The lowest energy per electron in the attractive Hubbard model on a chain with four-rings, pentagons and six sites per cell

Spin-½ electrons move on an infinite one-dimensional lattice with sites A, B, C, D, E and F in each cell. Each cell's bonds, with the far end's cell offset in brackets, are of four types:
  α: A–C, D–E
  β: A–E
  γ: B–C, B–D, C–F, D–F
  δ: D–C(1)
Coordination numbers are 2 for A, B, E and F, and 4 for C and D.

  H = −Σ_bonds t T_ij + Σ_sites U d_i,

with T_ij = Σ_σ (c†_iσ c_jσ + h.c.), n_i = n_i↑ + n_i↓ and d_i = n_i↑ n_i↓. Here t = 1 and U = −1. What is the least x = x_c for which H + xN ≥ 0 at every electron number N? Then −x_c is the infimum of the energy per electron.

Bounds are rounded outwards (lower ones down, upper ones up), and Lanczos's values of Δ up. Percentages come from the printed bounds.

A lower bound on x_c. A pair of energy Δ shows that x_c ≥ −Δ/2. At wave number k the one-electron levels solve ε⁶ − 8ε⁴ + (4 cos k)ε³ + (10 − 2 cos k)ε² + (4 − 4 cos k)ε = 0. Apply c†_A↑ c†_A↓ + 2 c†_B↑ c†_B↓ + 4 c†_C↑ c†_C↓ + 4 c†_D↑ c†_D↓ + c†_E↑ c†_E↓ + 2 c†_F↑ c†_F↓, summed over the cells R with phase exp(ikR) at k = 0, to the empty lattice. Lanczos's recursion from this state has the diagonal elements −1, 0, −9320/15011, ≈0.26238, ≈−0.36802 and squared couplings 262/21, 30022/2751, ≈6.3049, ≈8.8645. Numbers marked ≈ are rounded from exact fractions, which the later steps use. Two vectors give Δ = −0.5 − √(0.25 + 262/21) ≤ −4.0673, and further ones −5.2696, −5.5624 and −5.6910.
A larger basis has every configuration, up to translation, that H reaches in a few steps from a pair within one site. With 148 of them, the lowest Δ is about −5.802 at k = 0, −5.785 at π/6, −5.735 at π/3, −5.651 at π/2, −5.536 at 2π/3, −5.393 at 5π/6 and −5.251 at π. At k = 0 the proved bounds are:
steps | configurations | x_c is at least
1 | 22 | 2.0352
2 | 50 | 2.6895
3 | 76 | 2.8010
4 | 102 | 2.8589
6 | 148 | 2.9011
9 | 220 | 2.9192
12 | 292 | 2.9243
One electron at k = 0 has energy at most −2.9032, so x_c ≥ 2.9032, which is no better.

An upper bound. Spread the terms of one cell of H + xN over equivalent places in a cluster operator h, or in several (I, II, …). The whole is then a positive sum of symmetric copies of these, so if the empty state is lowest in each, it is an exact ground state. The table has the least x for which this was proved, with each type of term's total shared equally and with the shares optimized. In equal sharing, each of several clusters counts once for every symmetric copy that it has per cell. The equivalent sites are A ~ E, B ~ F and C ~ D. Sites are named by position, so B1 is site B of cell 1.
row | sites | bonds | equal weights | optimized | excess over 2.9243 | seconds
(a) | A0 E0; A0 C0; B0 C0; D0 C1 | 1β; 1α; 1γ; 1δ | 4.258 | 3.124 | 6.8% | 0.1
(b) | A0 B0 C0; A0 C0 E0; D0 E0 C1 | 1α 1γ; 1α 1β; 1α 1δ | 3.635 | 3.095 | 5.8% | 0.3
(c) | A0 C0 E0; B0 D0 C1 | 1α 1β; 1γ 1δ | 3.635 | 3.070 | 5.0% | 0.1
(d) | A0 B0 C0 E0; B0 D0 E0 C1 | 1α 1β 1γ; 1α 1γ 1δ | 3.435 | 3.053 | 4.4% | 0.2
(e) | A0 B0 C0 E0; A0 D0 E0 C1 | 1α 1β 1γ; 1α 1β 1δ | 3.507 | 3.081 | 5.4% | 0.3
(f) | A0 B0 D0 E0 C1 | 1α 1β 1γ 1δ | 3.846 | 3.043 | 4.1% | 0.1
(g) | A0 B0 C0 D0 E0 C1 | 2α 1β 2γ 1δ | 3.211 | 3.010 | 2.9% | 0.4
(h) | A0 B0 C0 D0 E0 F0 C1 | 2α 1β 4γ 1δ | 3.197 | 2.999 | 2.6% | 1
(i) | D0 A1 B1 C1 D1 E1 F1 C2 | 2α 1β 4γ 2δ | 3.548 | 2.984 | 2.0% | 2

Row (a), with sites numbered from 1 as listed, has bonds β 12 in I, α 12 in II, γ 12 in III and δ 12 in IV. At x = 3.13, take
  h on I = −T_12 + 2.007(n_1 + n_2)/2.
  h on II = −2 T_12 − 2 d_1 + 0.138 d_2 + 4.253 n_1 + 0.945 n_2.
  h on III = −4 T_12 − 2 d_1 + 0.434 d_2 + 6.26 n_1 + 2.568 n_2.
  h on IV = −T_12 − 2.572(d_1 + d_2)/2 + 2.747(n_1 + n_2)/2.
With 1, 2, … electrons the lowest levels are all positive: about 0.004, 0.007, 2.01, 4.01 on I; 0.004, 0.008, 4.78, 8.53 on II; 0.009, 0.02, 8.41, 16.09 on III; 0.37, 0.003, 1.83, 2.92 on IV. So x_c ≤ 3.13. The table's 3.124 has a separate certificate, not shown, with less rounded coefficients.

Row (b) has bonds α 13, γ 23 in I, α 12, β 13 in II and α 12, δ 13 in III. At x = 3.1, take
  h on I = −4 T_23 − 2 d_2 + 0.452 d_3 + 0.004 n_1 + 6.2 n_2 + 2.589 n_3.
  h on II = −T_13 + 1.002 n_1 + 1.002 n_3 + 0.002 n_2.
  h on III = −2 T_12 − T_13 − 2 d_2 − 2.736 d_1 + 0.284 d_3 + 4.192 n_2 + 2.968 n_1 + 0.641 n_3.
The levels are all positive: about 0.004, 0.008, 0.01, 0.02, 8.38, 16.04 on I; 0.002, 0.004, 0.006, 0.008, 2.01, 4.01 on II; 0.11, 0.004, 1.42, 2.77, 7.60, 11.15 on III. So x_c ≤ 3.1. The table's 3.095 has a separate certificate.

Row (c) has bonds α 12, β 13 in I and γ 12, δ 23 in II. At x = 3.07, take
  h on I = −2 T_12 − T_13 − 1.68 d_1 − 0.32 d_3 + 0.142 d_2 + 5.094 n_1 + 1.046 n_3 + 0.967 n_2.
  h on II = −4 T_12 − T_23 − 2 d_1 − 2.78 d_2 + 0.638 d_3 + 6.14 n_1 + 4.641 n_2 + 0.532 n_3.
The levels are all positive: about 0.0002, 0.0005, 0.99, 1.82, 7.60, 12.36 on I; 0.03, 0.0008, 1.30, 2.81, 11.26, 18.48 on II. So x_c ≤ 3.07.

Row (g) has bonds α 13 45, β 15, γ 23 24, δ 46. At x = 3.01, take
  h = −0.102 T_13 − 1.898 T_45 − T_15 − 1.448 T_23 − 2.552 T_24 − T_46 − 0.258 d_1 − 1.742 d_5 − 2 d_2 − 0.151 d_3 − 1.557 d_4 − 0.292 d_6 + 1.142 n_1 + 4.878 n_5 + 6.02 n_2 + n_3 + 4.025 n_4 + 0.995 n_6.
The levels are all positive: about 0.08, 0.0005, 0.69, 1.29, 2.17, 2.87, 4.94, 6.73, 11.82, 16.07, 23.50, 30.12. So x_c ≤ 3.01.

Row (i) is best, and equal weights reach only 3.197. Result: 2.9243 ≤ x_c ≤ 2.984. So no larger complex can lie more than 0.0597 per electron below the best of the trial states. The upper bound comes from row (i), by a separate certificate that is not shown.